Ground-state energy of soft matter in 5 dimensions with the flat-topped repulsion exp(−(r/1.04)⁴)

Identical classical particles lie in 5 dimensions at mean density 1, with the pair energy v(r) = exp(−(r/1.04)⁴). They may coincide. Bound e₀, the infimum of the energy per particle e over all periodic configurations, with any cell and any number of particles in it.

Bounds are rounded outwards (lower ones down, upper ones up). Unless stated otherwise, gaps come from the printed bounds.

Poisson summation gives, for any smooth and rapidly falling radial h,
e = [ĥ(0) − h(0)]/2 + ½ Σ n (v − h)(r) + ½ Σ m ĥ(k),
where n is the mean number of partners at distance r, m ≥ 0 is the Bragg intensity at |k| > 0 (1 for each reciprocal vector of a lattice), and transforms use exp(−2πik·x). The first term is Cohn and Kumar's bound if h ≤ v and ĥ ≥ 0. Numerically v̂(0) = 7.256, and v̂ dips to −0.093 at k = 0.99, so h = v isn't allowed. The D₅* crystal has its first Bragg shell at 1.231, and putting that at the dip would take (1.231/0.99)⁵ = 3.0 particles per site.

The best trial crystal from a wider scan, and four of its rivals, with each pair on a site costing v(0) = 1. Both v and e use the unrounded r, and e covers all shells, with the tail bounded.
crystal | per site | first three r (n) on other sites | v(r) | e, at most
D₅ | 3 | 1.534 (120), 2.169 (270), 2.656 (720) | 0.00883, 6.1×10⁻⁹, <10⁻¹² | 1.530
D₅* | 3 | 1.431 (30), 1.6 (96), 2.024 (120) | 0.0278, 0.00370, 5.94×10⁻⁷ | 1.594
A₅⁺³ | 3 | 1.498 (90), 1.835 (90), 2.368 (396) | 0.0135, 6.23×10⁻⁵, 2.1×10⁻¹² | 1.611
D₅ | 4 | 1.625 (160), 2.297 (360), 2.814 (960) | 0.00260, 4.6×10⁻¹¹, <10⁻¹² | 1.708
A₅⁺³ | 4 | 1.587 (120), 1.943 (120), 2.509 (528) | 0.00444, 5.08×10⁻⁶, <10⁻¹² | 1.767

A certificate of degree 3. With x = 0.6πr² and y = πk²/0.6, the transform takes x, x², x³ times e⁻ˣ to 2.5 − y, 8.75 − 7y + y², 39.375 − 47.25y + 13.5y² − y³ times 0.6^(−5/2) e⁻ʸ. So
h = (0.998 + 0.156x + 0.0479x² − 0.0218x³) e⁻ˣ has
ĥ = 0.6^(−5/2) (0.94875 + 0.53875y − 0.2464y² + 0.0218y³) e⁻ʸ.
Interval arithmetic proves h ≤ v and ĥ ≥ 0. It's nearly tight at r = 0 (v = 1.000, h = 0.9980), r = 1.56 (v = 0.006330, h = 0.006284) and k = 1.1 (ĥ = 9.9×10⁻⁵). With ĥ(0) = 3.4023 it gives e₀ ≥ 1.20.

Higher degrees, verified in the same way, with the best of five widths. Gaps are relative to the upper bound. The shells (uncertified) are the first with a weight over 0.001 in the relaxed optimum, the cheapest n, m ≥ 0 that obey Poisson's formula to that degree. No configuration need have them.
degree | x/πr² | r (n) | k (m) | lower bound | gap | seconds (for that width)
3 | 0.6 | 0 (1.43), 1.56 (156) | 1.102 (70.2) | 1.210 | 21% | 0.05
7 | 0.6 | 0 (1.77), 1.554 (140), 2.426 (793) | 1.033 (50.6), 1.627 (319) | 1.367 | 11% | 0.07
15 | 0.5 | 0 (1.83), 1.554 (138), 2.363 (576) | 1.024 (48.7), 1.559 (205) | 1.390 | 9.2% | 0.1
27 | 1 | 0 (1.83), 1.553 (138), 2.359 (560) | 1.024 (48.6), 1.555 (198) | 1.391 | 9.1% | 0.2
41 | 1.5 | 0 (1.83), 1.553 (138), 2.358 (560) | 1.024 (48.6), 1.555 (198) | 1.391 | 9.1% | 0.3
So 1.391 ≤ e₀ ≤ 1.530.

The gap, from unrounded values, shell by shell in the best trial state:
shell | n or m | share of gap
r = 0 | 2 | under 0.1%
r = 1.534 | 120 | 3.4%
r = 2.169 | 270 | 18.5%
k = 0.922 | 10 | 39.6%
k = 1.031 | 32 | 0.3%
k = 1.304 | 40 | 31.4%
Farther shells supply 6.8%.

The last h also proves e₀ ≥ 1.891ρ − 0.5 at every density ρ. If no two particles are closer than r₀, h ≤ v is only needed beyond it, and degree 41 gives e ≥ 1.407 for r₀ = 0.1, e ≥ 1.454 for r₀ = 0.2 and e ≥ 1.535 for r₀ = 0.3. So no configuration that keeps all particles 0.3 apart can reach e₀.